The vorticity at which a superconducting ring nucleates in a non-uniform field

The linearized Ginzburg–Landau operator H = (−i∇ − A)² acts on the continuum ring 1/2 < r < 1, with ψ = 0 at r = 1/2 and ∂ψ/∂r = −2ψ at r = 1. The field is B = 8 − 8r², in the hole too, so A_φ = 4r − 2r³. Which angular factor e^(imφ) has the lowest level E, and what is E?

Bounds are rounded outwards (lower ones down, upper ones up). Gaps come from the printed numbers.

The enclosed flux is Φ = 4r² − 2r⁴ quanta, and sector m has the potential (m − Φ)²/r². Since 0.875 ≤ Φ ≤ 2, any m < 0 or m > 2 has a higher potential everywhere than the nearer of those two, and can't be lowest. Put r = 1/2 + ½x and call the radial function f(x). For f > 0 obeying the boundary conditions, a sector's lowest level lies within the range of Hf/f (Barta). When its numerator and denominator are expanded in x^j(1 − x)^(n − j), with n the larger degree, Hf/f is a weighted mean of the ratios of their coefficients. Numerical solutions suggest separating the sectors at 15.3.

m = 2: Hf = [−(64 + 128x + 64x²)f″ − (64 + 64x)f′ + (81 − 216x + 108x² + 120x³ − 74x⁴ − 40x⁵ + 12x⁶ + 8x⁷ + x⁸)f]/(16 + 32x + 16x²), with f′(1) = −f(1).
  f = x(26 − 13x − 2x² − 12x³ + 17x⁴ − 9x⁵ + 2x⁶), f′ = 26 − 26x − 6x² − 48x³ + 85x⁴ − 54x⁵ + 14x⁶,
  Hf/f = (6202 + 7795x + 6350x² − 18216x³ + 5709x⁴ + 3073x⁵ − 2790x⁶ + 1656x⁷ − 1744x⁸ + 53x⁹ + 318x¹⁰ − 64x¹¹ − 31x¹² + 7x¹³ + 2x¹⁴)/(416 + 624x − 32x² − 464x³ − 144x⁴ + 208x⁵ + 16x⁶ − 80x⁷ + 32x⁸).
The ratios are 6202/416 ≈ 14.91, 94623/6448 ≈ 14.67, 672067/45936 ≈ 14.63, 2923522/199248 ≈ 14.67, 8662005/587520 ≈ 14.74, 18445112/1245200 ≈ 14.81, 29076153/1955344 ≈ 14.87, 34454448/2310288 ≈ 14.91, 30841184/2063248 ≈ 14.95, 20755968/1385536 ≈ 14.98, 10336768/688384 ≈ 15.02, 3690048/245216 ≈ 15.05, 889856/59152 ≈ 15.04, 128832/8640 ≈ 14.91, 8320/576 ≈ 14.44, all below 15.3.

m = 0: Hf = [−(64 + 64x)f″ − 64f′ + (49 + 119x + 53x² − 61x³ − 45x⁴ + 5x⁵ + 7x⁶ + x⁷)f]/(16 + 16x).
  f = x(6 − 3x − 2x² + x³), f′ = 6 − 6x − 6x² + 4x³,
  Hf/f = (1830 + 951x − 1161x² − 714x³ − 74x⁴ + 340x⁵ + 56x⁶ − 70x⁷ − 12x⁸ + 5x⁹ + x¹⁰)/(96 + 48x − 80x² − 16x³ + 16x⁴).
The ratios are 1830/96 ≈ 19.06, 19251/1008 ≈ 19.10, 89748/4672 ≈ 19.21, 243834/12592 ≈ 19.36, 426604/21856 ≈ 19.52, 500872/25520 ≈ 19.63, 398512/20288 ≈ 19.64, 211552/10832 ≈ 19.53, 71488/3712 ≈ 19.26, 13824/736 ≈ 18.78, 1152/64 ≈ 18.00, all above 15.3.

m = 1: Hf = [−(64 + 128x + 64x²)f″ − (64 + 64x)f′ + (1 − 24x + 140x² + 56x³ − 90x⁴ − 40x⁵ + 12x⁶ + 8x⁷ + x⁸)f]/(16 + 32x + 16x²).
  f = x(24 − 12x − 8x² + 3x³ + 2x⁴ − x⁵), f′ = 24 − 24x − 24x² + 12x³ + 10x⁴ − 6x⁵,
  Hf/f = (6168 + 7860x + 312x² − 7053x³ − 2998x⁴ + 2347x⁵ + 1960x⁶ + 70x⁷ − 524x⁸ − 30x⁹ + 80x¹⁰ + 7x¹¹ − 6x¹² − x¹³)/(384 + 576x − 128x² − 400x³ + 96x⁵ − 16x⁷).
The ratios are 6168/384 ≈ 16.063, 88044/5568 ≈ 15.813, 575736/36736 ≈ 15.672, 2279187/146032 ≈ 15.607, 6082952/390240 ≈ 15.588, 11538376/740304 ≈ 15.586, 15978816/1025664 ≈ 15.579, 16337616/1050704 ≈ 15.549, 12324864/795744 ≈ 15.488, 6776192/439920 ≈ 15.403, 2642688/172480 ≈ 15.322, 694464/45376 ≈ 15.305, 110848/7168 ≈ 15.464, 8192/512 ≈ 16.000, all above 15.3.

So the ground state has m = 2. Polynomials fitted to flatten Hf/f about the numerical energies, checked exactly, for it and for m = 1, which lies about 0.634 higher:
degree | E ≥ | E ≤ | m = 1 level ≥ | ≤ | E's gap/splitting | seconds
3 | 12.2 | 20.7 | 10 | 22 | 13 | 0.01
4 | 13.8 | 18.6 | 15.23 | 15.84 | 7.6 | 0.02
6 | 14.68 | 15.12 | 15.44 | 15.62 | 0.69 | 0.02
8 | 14.881 | 14.900 | 15.5228 | 15.5258 | 0.030 | 0.03
11 | 14.88989 | 14.89013 | 15.524267 | 15.524310 | 3.8e-4 | 0.04
15 | 14.89000902 | 14.89000950 | 15.524288550 | 15.524288614 | 7.6e-7 | 0.06

The candidate sectors' lowest levels are about 19.177 (m = 0), 15.524 (m = 1) and 14.890 (m = 2).

The lowest sector as B is scaled:
factor | m | lower | upper
0.3 | 1 | 15.0388 | 15.0389
0.55 | 1 | 14.7062 | 14.7063
0.85 | 1 | 15.0492 | 15.0493
1 | 2 | 14.8900 | 14.8901
1.1 | 2 | 14.8046 | 14.8047
So E is lower at factor 0.55 than at 0.3, although the field is stronger.